Ground-state bootstrap of a soft mode with two components

On the whole of ℝ², with ħ = 1, H = ½(p_x² + p_y²) + V and
  V = 0.25(x² + y²) + (x² + y²)² + 0.5x − 0.5xy.
Bound the ground energy E₀ on both sides.

Bounds, including derived ones, are rounded outwards (lower ones down, upper ones up). Widths, growth factors and percentages come from the printed numbers, and keep two significant digits.

Expanded, V = x⁴ + 2x²y² + y⁴ + 0.25x² − 0.5xy + 0.25y² + 0.5x. The partial derivatives of V are
  V_x = 4x³ + 4xy² + 0.5x − 0.5y + 0.5
  V_y = 4x²y + 4y³ − 0.5x + 0.5y
Stationarity, ⟨[H, O]⟩ = 0, gives
  O = xp_x: ⟨p_x²⟩ = 4⟨x⁴⟩ + 4⟨x²y²⟩ + 0.5⟨x²⟩ − 0.5⟨xy⟩ + 0.5⟨x⟩
  O = yp_y: ⟨p_y²⟩ = 4⟨x²y²⟩ + 4⟨y⁴⟩ − 0.5⟨xy⟩ + 0.5⟨y²⟩
  O = p_x: 4⟨x³⟩ + 4⟨xy²⟩ + 0.5⟨x⟩ − 0.5⟨y⟩ + 0.5 = 0
  O = p_y: 4⟨x²y⟩ + 4⟨y³⟩ − 0.5⟨x⟩ + 0.5⟨y⟩ = 0
So E₀ = ⟨ε⟩, with ε = 3x⁴ + 6x²y² + 3y⁴ + 0.5x² − xy + 0.5y² + 0.75x.

Every state has ⟨O†O⟩ ≥ 0, and the ground state also has ⟨O†[H, O]⟩ ≥ 0, as O cannot lower its energy. For O = ∂_x + W, with a polynomial W, these are ⟨P⟩ ≥ 0 and ⟨N⟩ ≥ 0, where
  P = xV_x + W² − W_x, N = ½V_xx − 2WV_x + 0.5|∇W|², and likewise in the other variables.

From below:
  O = ∂_x + 0.3 + 1.7x − 0.1y − 0.2x² − 0.2y²: P₁ = 4.04x⁴ + 4.08x²y² + 0.04y⁴ − 0.68x³ + 0.04x²y − 0.68xy² + 0.04y³ + 3.27x² − 0.84xy − 0.11y² + 1.92x − 0.06y − 1.61
  O = ∂_y − 0.2x + 1.7y: P₂ = 4x²y² + 4y⁴ + 0.04x² − 1.18xy + 3.39y² − 1.7
  ε − 0.5P₁ − 0.5P₂ = 0.98x⁴ + 1.96x²y² + 0.98y⁴ + 0.34x³ − 0.02x²y + 0.34xy² − 0.02y³ − 1.155x² + 0.01xy − 1.14y² − 0.21x + 0.03y + 1.655
This equals 1.28 + vᵀGv, where the positive pivots of G's Gaussian elimination show that it is a sum of squares:
  v = (x² + y², y, x, 1), G = [0.98, −0.01, 0.17, −0.6; −0.01, 0.06, 0.005, 0.015; 0.17, 0.005, 0.045, −0.105; −0.6, 0.015, −0.105, 0.375], pivots ≈ 0.98, 0.060, 0.015, 0.0061
Hence E₀ ≥ 1.28.

From above:
  O = ∂_x + 2.5x: N₃ = −20x⁴ − 20x²y² + 3.5x² + 2.5xy + 2y² − 2.5x + 3.375
  O = ∂_y + 2.5y: N₄ = −20x²y² − 20y⁴ + 2x² + 2.5xy + 3.5y² + 3.375
  −ε − 0.21N₃ − 0.2N₄ + 0.07V_x + 0.01V_y = 1.2x⁴ + 2.2x²y² + y⁴ + 0.28x³ + 0.04x²y + 0.28xy² + 0.04y³ − 1.635x² − 0.025xy − 1.62y² − 0.195x − 0.03y − 1.34875
This equals −2.03 + vᵀGv:
  v = (y², xy, x², y, x, 1), G = [1, 0, 1.03, 0.02, 0.125, −0.814; 0, 0.14, 0, 0.015, 0.0035, −0.01; 1.03, 0, 1.2, 0.0165, 0.14, −0.85; 0.02, 0.015, 0.0165, 0.008, −0.0025, −0.015; 0.125, 0.0035, 0.14, −0.0025, 0.065, −0.0975; −0.814, −0.01, −0.85, −0.015, −0.0975, 0.68125], pivots ≈ 1.0, 0.14, 0.14, 0.0059, 0.044, 0.015
Hence E₀ ≤ 2.03.

Give weight 1 to x and y and weight 2 to each momentum. Both conditions, for all O up to a total weight, and stationarity, for products of two such O, form a semidefinite program in the moments. Its least and greatest ⟨H⟩ bound E₀, and its duals are checked exactly. The width between the bounds is relative to the zero-point energy, E₀ − min V ≈ 1.72.

constraints | free moments | lower | upper | width | seconds
⟨V⟩ with position moments only | 14 | −0.1525 | none | — | 0.009
weight 2, without ⟨O†[H, O]⟩ ≥ 0 | 11 | 1.31 | none | — | 0.01
weight 2 (8 operators) | 15 | 1.31 | 1.96 | 0.38 | 0.02
weight 3 (16 operators) | 33 | 1.5671 | 1.598 | 0.018 | 0.07
weight 4 (30 operators) | 50 | 1.5694201 | 1.569522 | 5.9×10⁻⁵ | 0.3
weight 5 (50 operators) | 83 | 1.56942187 | 1.56942191 | 2.3×10⁻⁸ | 2

Trial states give E₀ ≤ 1.5776 (Hartree product) and E₀ ≤ 1.56942189 (44 oscillator states a variable). The bootstrap's upper bound passes the first at weight 4.

With constraints left out at weight 4, each bound's distance from the opposite end of the best interval, [1.56942187, 1.56942189], grows by the factor in brackets:

restriction | lower | upper
no product of two momenta | 1.569354 (×38) | 1.56975 (×3.3)
no O above weight 2 mixes variables | 1.5625 (×3900) | 1.592 (×230)
⟨O†[H, O]⟩ ≥ 0 only to weight 3, stationarity kept | 1.5675 (×1100) | 1.598 (×290)
⟨O†O⟩ only to weight 3 | 1.5681 (×740) | 1.5745 (×51)
no O of weight 4 acts on y | 1.56867 (×420) | 1.587 (×180)

The same constraints bound other means. The further columns are uncertified.

mean of | certified at weight 4 | a loose optimum at weight 2, without ⟨O†[H, O]⟩ ≥ 0 | Hartree product state
x | [−0.12260, −0.12251] | −0.096 | −0.12
y | [−0.01294, −0.01289] | −0.0054 | −0.015
x² | [0.25965, 0.25972] | 0.30 | 0.26
y² | [0.24673, 0.24681] | 0.30 | 0.24
xy | [0.01420, 0.01424] | 0.026 | 0.0018
x⁴ | [0.18568, 0.18573] | 0.15 | 0.18
p_x² | [1.04209, 1.04219] | 0.86 | 1.05

The covariance of x and y is in [0.01261, 0.01267], so they are correlated. A Gaussian with variances 0.24 and 0.24, centred at (−0.12, −0.01), gives E₀ ≤ 1.5936, above the best upper bound by 1.4% of the zero-point energy. The harmonic approximation min V + ½Σω, with min V ≈ −0.152 and ω ≈ 1.24, 1.68, gives 1.308, which is provably too low.